Exactly solvable pieces for the spin-3/2 Heisenberg model on the rhombus-decorated body-centred cubic lattice

Spins 3/2 sit on the infinite body-centred cubic lattice with every bond replaced by two paths of two bonds. Its 3D cell has nine sites (A, B1 to B8), and B1(0,0,−1) is B1 shifted by (0,0,−1) cells. Each cell's 16 bonds are equivalent, with J = 1: A–B1, A–B1(0,0,−1), A–B2, A–B2(0,0,−1), A–B3, A–B3(1,0,0), A–B4, A–B4(−1,−1,−1), A–B5, A–B5(0,−1,0), A–B6, A–B6(0,−1,0), A–B7, A–B7(1,0,0), A–B8, A–B8(1,1,1).
H = Σ J Sᵢ·Sⱼ counts each bond once, with ħ = 1. Bound the ground-state energy per site, e.

Decimal bounds are rounded outwards (lower ones down, upper ones up). Gaps and percentages come from the printed numbers.

Let c be the mean of ⟨S·S⟩ over the bonds. There are 16/9 bonds per site, so e = (16/9)c. An operator inequality on a small piece, averaged over its symmetry copies, constrains c in any state. Minimizing e under such constraints gives a lower bound. A piece's sites are numbered as listed, and a sum of spins shares its letter with its quantum number.

Single bonds allow −15/4 ≤ c ≤ 9/4, so e ≥ −20/3, with the optimum c = −15/4.

Stars.
(a) On the 16-arm star {A, B1, B2, B3, B4, B5, B6, B7, B8, B1(0,0,−1), B2(0,0,−1), B3(1,0,0), B5(0,−1,0), B6(0,−1,0), B7(1,0,0), B4(−1,−1,−1), B8(1,1,1)}, K = S₂+…+S₁₇ and T = S₁+K give S₁·K = (1/2)T(T+1) − (1/2)K(K+1) − 15/8, with minimum −75/2 at (K, T) = (24, 45/2) (next −36 at (23, 43/2), then −69/2 at (22, 41/2)). Its 16 bonds give 16c ≥ −75/2, which the last optimum's −60 violates.
By (a), e = (1/9)(16c) ≥ −25/6, now at c = −75/32.

Complete multipartite pieces.
(b) On the square {A, A(1,0,0), B3(1,0,0), B7(1,0,0)} (opposite corners first), K = S₁+S₂, L = S₃+S₄ and T = K+L give K·L = (1/2)T(T+1) − (1/2)L(L+1) − (1/2)K(K+1), with minimum −12 at (K, L, T) = (3, 3, 0) (next −11 at (3, 3, 1)). Its four bonds give 4c ≥ −12, which the last optimum's −75/8 satisfies.
They gain nothing, as c = −75/32 still satisfies the one inequality kept for these pieces.

Trial states give upper bounds.
Put B1, B2, B3, B4, B5, B6, B7 and B8 down and A up in every cell. Then 16 of 16 bonds are antiparallel, so c = −9/4 and e ≤ −4.
On each antiparallel bond, with i up and j down, now apply exp(−2iθ SˣᵢSʸⱼ), and write s = sin θ, u = cos θ. These gates commute, and a partner of spin S shortens a site's mean spin by u^(2S). Summing 2S over a site's partners gives m = 48 (A) and 6 (B1, B2, B3, B4, B5, B6, B7, B8). With g = uᵐ⁻¹, a gated bond's ⟨S·S⟩ is multiplied by gᵢgⱼ + s(gᵢ + gⱼ):
  c = −(9/4)u⁵² − (9/4)su⁵ − (9/4)su⁴⁷
At s = 0.04, c ≈ −2.33456 and e ≤ −4.1503.

Each row keeps the pieces above it, except in the last column. Gaps run from the exact fractions above to the −4.1503 of the gated state, relative to its magnitude.
pieces added | inequalities kept for these pieces (the strongest for each left side) | e ≥ | gap | e ≥ from these and single bonds
single bonds | 2 | −6.6667 | 61% | −6.6667
stars | 1 | −4.1667 | 0.39% | −4.1667
complete multipartite pieces | 1 | −4.1667 | 0.39% | −5.3334
The last column also rests on:
  for complete multipartite pieces, e = (4/9)(4c) ≥ −16/3

So −4.1667 ≤ e ≤ −4.1503.